Borromean windows of ABCD and its parts, in soft-core wells

Particles move in the three-dimensional continuum at zero total momentum, with H = Σkᵢpᵢ² + gΣxᵢⱼ v(rᵢⱼ), p = −i∇ and v(r) = 4 exp(−(r/0.3)²) − exp(−r²). Here k = ħ²/2m is 1 for A, 1/3 for B, 1 for C and 1/5 for D, and x is 1 for AB, 1.5 for AC, 0.77 for AD, 0 for BC, 0.4 for BD and 0.45 for CD. For ABC, ABD, ACD, BCD and ABCD, numbered as written, bound the critical g above which H has negative spectrum. Which can be bound while none of their parts is?

Bounds are rounded outwards (lower ones down, upper ones up), which can only narrow a proved window. The table's ratios come from the printed bounds, and are also rounded outwards.

Counting nodes at zero energy shows that p² + gv first binds at g₀ ∈ [3.2572, 3.2573]. So a pair binds at g₀(kᵢ + kⱼ)/x, which is in [4.342, 4.344] for AB, [4.342, 4.344] for AC, [5.076, 5.077] for AD, [4.342, 4.344] for BD and [8.685, 8.687] for CD.
If the kinetic energy T is at least Σaᵢⱼpᵢⱼ², with each pᵢⱼ conjugate to rᵢⱼ, then H ≥ 0 for g ≤ g₀ min(a/x). The naive shares (kᵢ + kⱼ)/(number of bodies − 1) drop each pair's overall motion, and Hall and Post's (kᵢ + kⱼ)(mᵢ + mⱼ)/Σm do not. Better still, take a simplex with squared edges Dᵢⱼ, put (Dⱼₗ − Dᵢₗ)/2Dᵢⱼ of each spectator's pₗ into pᵢⱼ, match T whenever pᵢ = −pⱼ and the rest vanish, and tune D until a is nearly proportional to x. Shares and their equations are exact rationals, used unrounded, and decimals of a/x are rounded down. In the other direction, a trial state has negative energy above g = ⟨T⟩/⟨−Σxv⟩.

ABC. For AB and AC, the naive a/x = (2/3, 2/3) gives 2.171, and Hall and Post's (16/15, 8/15) gives only 1.737. Edges D₁₂ = 37, D₁₃ = 55 and D₂₃ = 61 give p₁₂ = (p₁ − p₂)/2 + (3/37)p₃, p₁₃ = (p₁ − p₃)/2 + (12/55)p₂ and p₂₃ = (p₂ − p₃)/2 + (9/61)p₁. Matching needs
a₁₂ + 0.0794 a₁₃ + 0.1242 a₂₃ ≈ 1.333
0.1755 a₁₂ + a₁₃ + 0.4193 a₂₃ ≈ 2
0.3377 a₁₂ + 0.5158 a₁₃ + a₂₃ ≈ 1.333
so T ≈ 1.190 p₁₂² + 1.787 p₁₃² + 0.009723 p₂₃². Now a/x ≥ (1.190, 1.191), and nothing binds up to 3.876.

ABD. For AB, AD and BD, the naive a/x = (2/3, 0.7792, 2/3) gives 2.171, and Hall and Post's (16/27, 1.038, 32/27) gives only 1.930. Edges D₁₂ = 61, D₁₃ = 60 and D₂₃ = 39 give p₁₂ = (p₁ − p₂)/2 − (21/122)p₃, p₁₃ = (p₁ − p₃)/2 − (11/60)p₂ and p₂₃ = (p₂ − p₃)/2 − (1/78)p₁. Matching needs
a₁₂ + 0.4669 a₁₃ + 0.2630 a₂₃ ≈ 1.333
0.4518 a₁₂ + a₁₃ + 0.2373 a₂₃ ≈ 1.2
0.1075 a₁₂ + 0.1003 a₁₃ + a₂₃ ≈ 0.5333
so T ≈ 0.9092 p₁₂² + 0.7026 p₁₃² + 0.3651 p₂₃². Now a/x ≥ (0.9092, 0.9124, 0.9128), and nothing binds up to 2.961.

ACD. For AC, AD and CD, the naive a/x = (2/3, 0.7792, 4/3) gives 2.171, and Hall and Post's (8/21, 1.335, 16/7) gives only 1.240. Edges D₁₂ = 28, D₁₃ = 23 and D₂₃ = 27 give p₁₂ = (p₁ − p₂)/2 + (1/14)p₃, p₁₃ = (p₁ − p₃)/2 − (1/46)p₂ and p₂₃ = (p₂ − p₃)/2 − (5/54)p₁. Matching needs
a₁₂ + 0.2722 a₁₃ + 0.3512 a₂₃ ≈ 2
(9/49) a₁₂ + a₁₃ + 0.1660 a₂₃ ≈ 1.2
(16/49) a₁₂ + 0.2287 a₁₃ + a₂₃ ≈ 1.2
so T ≈ 1.604 p₁₂² + 0.8244 p₁₃² + 0.4876 p₂₃². Now a/x ≥ (1.069, 1.070, 1.083), and nothing binds up to 3.481.

BCD. For BD and CD, the naive a/x = (2/3, 4/3) gives 2.171, and Hall and Post's (32/27, 16/9) gives 3.860. Better, C's motion relative to BD has the kinetic coefficient 9/8, which its own pairs can share, and that holds them unbound up to g₀ × (9/8)/0.45 ≥ 8.143. So BD's bound, 4.342, applies to BCD too.

ABCD. For AB, AC, AD, BD and CD, the naive a/x = (4/9, 4/9, 0.5194, 4/9, 8/9) gives 1.447, and Hall and Post's (8/15, 4/15, 0.9350, 16/15, 8/5) gives only 0.868. Edges D₁₂ = 116, D₁₃ = 235, D₁₄ = 110, D₂₃ = 231, D₂₄ = 78 and D₃₄ = 211 give p₁₂ = (p₁ − p₂)/2 − (1/58)p₃ − (4/29)p₄, p₁₃ = (p₁ − p₃)/2 + (23/94)p₂ + (101/470)p₄, p₁₄ = (p₁ − p₄)/2 − (19/110)p₂ − (6/55)p₃, p₂₃ = (p₂ − p₃)/2 + (17/66)p₁ + (19/66)p₄, p₂₄ = (p₂ − p₄)/2 − (1/26)p₁ − (5/39)p₃ and p₃₄ = (p₃ − p₄)/2 − (125/422)p₁ − (153/422)p₂. Matching needs
a₁₂ + 0.0652 a₁₃ + 0.4526 a₁₄ + 0.0588 a₂₃ + 0.2899 a₂₄ + 0.0044 a₃₄ ≈ 1.333
0.2675 a₁₂ + a₁₃ + 0.3710 a₁₄ + 0.5739 a₂₃ + 0.0081 a₂₄ + 0.6339 a₃₄ ≈ 2
0.4070 a₁₂ + 0.0813 a₁₃ + a₁₄ + 0.00092 a₂₃ + 0.2130 a₂₄ + 0.0415 a₃₄ ≈ 1.2
0.2331 a₁₂ + 0.5545 a₁₃ + 0.0040 a₁₄ + a₂₃ + 0.3946 a₂₄ + 0.7440 a₃₄ ≈ 1.333
0.1311 a₁₂ + 0.00089 a₁₃ + 0.1071 a₁₄ + 0.0450 a₂₃ + a₂₄ + 0.0189 a₃₄ ≈ 0.5333
0.0146 a₁₂ + 0.5111 a₁₃ + 0.1528 a₁₄ + 0.6208 a₂₃ + 0.1382 a₂₄ + a₃₄ ≈ 1.2
so T ≈ 0.8494 p₁₂² + 1.280 p₁₃² + 0.6613 p₁₄² + 0.002098 p₂₃² + 0.3427 p₂₄² + 0.3836 p₃₄². Now a/x ≥ (0.8494, 0.8535, 0.8588, 0.8566, 0.8524), and nothing binds up to 2.766.

Sums of correlated Gaussians (their number and time in brackets) give upper bounds. A cluster also has negative spectrum once any part of it does, which gives the better upper bound 4.344 for BCD (from BD). The last column is the critical g relative to the g at which one of the cluster's pairs first binds, so it is at most 1.
cluster | critical g ≥ | ≤, small basis | ≤, large basis | ratio
ABC | 3.876 | 4.402 (8, 0.1 s) | 4.257 (32, 0.8 s) | [0.892, 0.981]
ABD | 2.961 | 3.621 (8, 0.1 s) | 3.542 (32, 0.5 s) | [0.681, 0.816]
ACD | 3.481 | 4.188 (8, 0.1 s) | 4.105 (32, 0.6 s) | [0.801, 0.946]
BCD | 4.342 | 4.459 (8, 0.1 s) | 4.357 (32, 0.9 s) | [0.999, 1.000]
ABCD | 2.766 | 3.526 (10, 0.2 s) | 3.437 (48, 2.2 s) | [0.636, 0.792]
ABC is bound with no bound part for 4.257 < g ≤ 4.342. ABD is bound with no bound part for 3.542 < g ≤ 4.342. ACD is bound with no bound part for 4.105 < g ≤ 4.342. BCD has exactly the critical g of BD, and so no window. ABCD has negative spectrum before any pair does, but ABD is only excluded up to 2.961, so which of them binds first is undecided.